Boundary terms in a cluster bound for the Hubbard model of poly(azomethine o-phenylene)

An infinite chain of C7H5N units is modelled by one π orbital on each of the sites A, C, D, E, F, G, L (carbon); B (imine nitrogen). Each cell's bonds, with the far end's cell offset in brackets, are of nine types:
  α: A–B, with t = 2.6
  β: C–D, with t = 2.4
  γ: C–L, with t = 2.4
  δ: D–E, with t = 2.4
  ζ: E–F, with t = 2.4
  θ: F–G, with t = 2.4
  ι: G–L, with t = 2.4
  ν: B–C, with t = 2.2
  ξ: D–A(1), with t = 2.2
Coordination numbers are 2 for A, B, E, F, G and L, and 3 for C and D.

  H = −Σ_bonds t T_ij + Σ_sites [(U/2) q_i² + ε q_i],

with T_ij = Σ_σ (c†_iσ c_jσ + h.c.) and q_i = n_i − 1. Here U = 5; ε = 0 on A, C, D, E, F, G and L; ε = −1.2 on B. Energies are in eV. There are n = 9/8 electrons per site, or 9 per cell (the neutral chain has 8 per cell, so it is doped), and e is the ground-state energy per site.

Take the clusters I = C0 D0 E0 F0 G0 L0 and II = C0 D0 E0 A1 B1 C1, with sites numbered 1 to 6 in that order. Sites are named by position, so B1 is site B of cell 1. Which equalities between the means of equivalent operators raise their lower bound on e most, starting from equal weights?

Bounds are rounded outwards (lower ones down, upper ones up). Gaps and percentages come from the printed numbers.

Averaging a ground state over the lattice's symmetries keeps its energy and gives equivalent terms equal means. So if a cluster operator h has the same total coefficient, for each type of term, as one cell of H − μ Σ q_i, then 8e − μ = ⟨h⟩, which is at least the lowest level λ of h over all sectors of particle number and Sᶻ. Each bound has its own best μ, and a cluster's means refer to a mixture of the lowest states of h with the right density. Cluster I has the bonds β 12, γ 16, δ 23, ζ 34, θ 45, ι 56. Cluster II has the bonds α 45, β 12, δ 23, ν 56, ξ 24. Equal weights on all their symmetric copies give
  h on I = −1.2(T_12 + T_23) − 2.4(T_16 + T_34 + T_45 + T_56) + (5/6) q_1² + 1.25(q_2² + q_3²) + 2.5(q_4² + q_5² + q_6²) − μ[(1/3) q_1 + 0.5(q_2 + q_3) + (q_4 + q_5 + q_6)],
  h on II = −2.6 T_45 − 1.2(T_12 + T_23) − 2.2(T_24 + T_56) + 2.5(q_4² + q_5²) + (5/6)(q_1² + q_6²) + 1.25(q_2² + q_3²) − 1.2 q_5 − μ[(q_4 + q_5) + (1/3)(q_1 + q_6) + 0.5(q_2 + q_3)],
and, adding the two λ, e ≥ −2.3373 at μ ≈ 1.81. The largest sector has 400 states. Some of the means that should agree are (uncertified)
  q_2² in I 0.355, q_2² in II 0.426;
  T_12 in I 1.205, T_12 in II 1.082;
  T_23 in I 1.209, T_23 in II 1.013;
  q_1 in I −0.109, q_1 in II 0.325, q_6 in II 0.155;
  q_2 in I −0.032, q_2 in II 0.096;
  q_3 in I −0.052, q_3 in II 0.311.

Upper bounds come from trial states. Uncorrelated sites, filled at random so as to minimize just the on-site terms, have energy 0.1625. A Hartree–Fock state with no appreciable local spins and about equal densities on equivalent sites gives e ≤ −1.8951. Matrix-product states of bond dimension 16, 40 and 100 give e ≤ −1.9874, −2.0348 and −2.0467. A gap is the distance from a lower bound to −2.0467, relative to the energy 0.1625 + 2.0467 = 2.2092 gained over the uncorrelated sites.

If operators O₁ and O₂ are equivalent in the lattice, a multiple of O₁ − O₂ may be added to h, and the best one forces ⟨O₁⟩ = ⟨O₂⟩. We write S_i for the spin at i, X_ij = Σ_σ (c†_iσ c_jσ + h.c.)(n_i,−σ − ½) and S_ij = ½ c†_i σ c_j + h.c. (σ being the Pauli matrices). For the five types of operator whose means disagree most, among simple ones on up to three orbitals, imposing just the most violated relation gives
  q_1 T_23 in II − q_1 T_23 in I, with mean 0.521: e ≥ −2.3231;
  q_3 T_12 in II − q_3 T_12 in I, with mean 0.448: e ≥ −2.3250;
  q_1 in II − q_1 in I, with mean 0.434: e ≥ −2.3214;
  q_3 in II − q_3 in I, with mean 0.363: e ≥ −2.3232;
  X_12 in II − X_12 in I, with mean 0.309: e ≥ −2.3244.
Each step below makes such trials and keeps the best, reoptimizing all coefficients. An arrow is a translation, and ~ another symmetry.
step | O₁ | O₂ | their sites | ⟨O₁⟩, ⟨O₂⟩ before | both after | lower bound | its rise as a share of the starting gap
1 | q_1 in II | q_1 in I | C0 → C0 | 0.325, −0.109 | −0.015 | −2.3214 | 5.5%
2 | q_1² T_23 in I | q_1² T_23 in II | C0 D0 E0 → C0 D0 E0 | 0.455, 0.119 | 0.386 | −2.3075 | 4.8%
3 | X_32 in II | X_32 in I | E0 D0 → E0 D0 | 0.273, −0.032 | 0.057 | −2.2963 | 3.9%
4 | X_31 in II | X_31 in I | E0 C0 → E0 C0 | 0.230, 0.020 | 0.040 | −2.2902 | 2.1%
5 | q_6 in II | q_1 in II | C1 → C0 | 0.219, 0.041 | 0.098 | −2.2857 | 1.5%
6 | q_3 T_12 in II | q_3 T_12 in I | E0 C0 D0 → E0 C0 D0 | 0.133, −0.014 | 0.027 | −2.2835 | 0.8%
7 | q_3² T_12 in I | q_3² T_12 in II | E0 C0 D0 → E0 C0 D0 | 0.389, 0.245 | 0.343 | −2.2798 | 1.3%
8 | q_2² in II | q_2² in I | D0 → D0 | 0.426, 0.332 | 0.399 | −2.2763 | 1.2%
9 | S_2·S_13 in I | S_2·S_13 in II | D0 C0 E0 → D0 C0 E0 | −0.203, −0.247 | −0.225 | −2.2753 | 0.3%

Steps 2, 3, 4, 6, 7 and 9 bring in operators that h did not contain. Rounded to three decimals, the final certificate, at μ = 1.878, adds to h
  0.887(q_1 in II − q_1 in I) + 0.382(q_1² T_23 in I − q_1² T_23 in II) + 0.288(X_32 in II − X_32 in I) + 0.13(X_31 in II − X_31 in I) + 0.389(q_6 in II − q_1 in II) + 0.425(q_3 T_12 in II − q_3 T_12 in I) + 0.489(q_3² T_12 in I − q_3² T_12 in II) + 0.7(q_2² in II − q_2² in I) + 0.363(S_2·S_13 in I − S_2·S_13 in II).
With 0, 1, 2, … electrons the lowest levels are about 19.16, 10.87, 3.58, −1.57, −5.88, −8.77, −11.373, −11.373, −10.88, −9.57, −7.53, −3.61, 1.11 on I; 17.07, 8.59, 1.44, −3.28, −6.84, −8.20, −8.707, −8.707, −8.706, −7.27, −5.31, −1.75, 2.67 on II. The proved minima give e ≥ [−11.3733 − 8.7067 + 1.878]/8 ≥ −2.2753.

Optimizing the weights of H's terms imposes 10 relations and gives −2.2732. Whole families, with P_ij = c†_i↑ c†_i↓ c_j↓ c_j↑ + h.c., Y_ij = Σ_σ (c†_iσ c_jσ + h.c.)(n_i,−σ − n_j,−σ)² and R_kij = c†_k↑ c†_k↓ (c_i↓ c_j↑ + c_j↓ c_i↑) + h.c., add to that:
family | more relations | lower bound | share of that gap closed
+ q_k² T_ij | 3 | −2.2687 | 2.0%
+ X_ij | 6 | −2.2693 | 1.7%
+ T_ij | 1 | −2.2702 | 1.3%
+ q_k² S_i·S_j | 3 | −2.2704 | 1.2%
+ q_i q_j | 3 | −2.2704 | 1.2%
+ q_k T_ij | 3 | −2.2707 | 1.1%
+ R_kij | 3 | −2.2708 | 1.1%
+ S_i·S_j | 3 | −2.2709 | 1.0%
+ P_ij | 3 | −2.2710 | 1.0%
+ q_i q_j² | 6 | −2.2711 | 0.9%
+ S_k·S_ij | 3 | −2.2717 | 0.7%
+ q_k S_i·S_j | 3 | −2.2722 | 0.4%
+ q_i² q_j² | 3 | −2.2730 | 0.1%
+ the families on up to two orbitals together | 28 | −2.2669 | 2.8%
+ the families on up to three orbitals together | 47 | −2.2656 | 3.4%
The first eight families' largest mismatches at the optimized weights are q_3² T_12 in I 0.356 against q_3² T_12 in II 0.275; X_31 in II 0.195 against X_31 in I 0.036; T_13 in II 0.390 against T_13 in I 0.207; q_1² S_2·S_3 in II −0.017 against q_1² S_2·S_3 in I −0.050; q_1 q_3 in I −0.006 against q_1 q_3 in II −0.105; q_3 T_12 in I 0.042 against q_3 T_12 in II −0.011; R_123 in II 0.100 against R_123 in I 0.044; S_1·S_3 in II 0.068 against S_1·S_3 in I 0.013.
The families Y_ij and q_k q_i q_j, with four relations in all, gain next to nothing alone and have no row. The last row took 3 s from a warm start, and the nine chosen relations reach 86% of its gain over their starting point.

The gap 0.2189 of the best bound splits among the terms of H by the difference of their uncertified means:
term | coefficient per site | mean in the bound | in the best trial state | part of the gap
q_i² on A | 0.3125 | 0.44058 | 0.38380 | −0.0177
T_ij on α bonds | −0.325 | 1.05104 | 1.19700 | −0.0474
T_ij on β bonds | −0.3 | 1.05817 | 0.86144 | 0.0590
T_ij on γ bonds | −0.3 | 1.39057 | 1.10887 | 0.0845
T_ij on δ bonds | −0.3 | 1.02840 | 1.07089 | −0.0127
T_ij on ζ bonds | −0.3 | 1.37141 | 1.31716 | 0.0163
T_ij on θ bonds | −0.3 | 1.16380 | 1.10755 | 0.0169
T_ij on ι bonds | −0.3 | 1.16573 | 1.29809 | −0.0397
T_ij on ν bonds | −0.275 | 1.44603 | 0.97868 | 0.1285
T_ij on ξ bonds | −0.275 | 1.15628 | 1.03050 | 0.0346
Eight smaller terms, not listed, make up −0.0033. These approximate parts add up to 0.2190.

Result: −2.2656 ≤ e ≤ −2.0467 eV, a gap of 9.9%. The lower bound comes from adding the families on up to three orbitals together, by a separate certificate that is not shown. The best mean-field energy found, −1.8951, is too high by 0.1516 to 0.3705.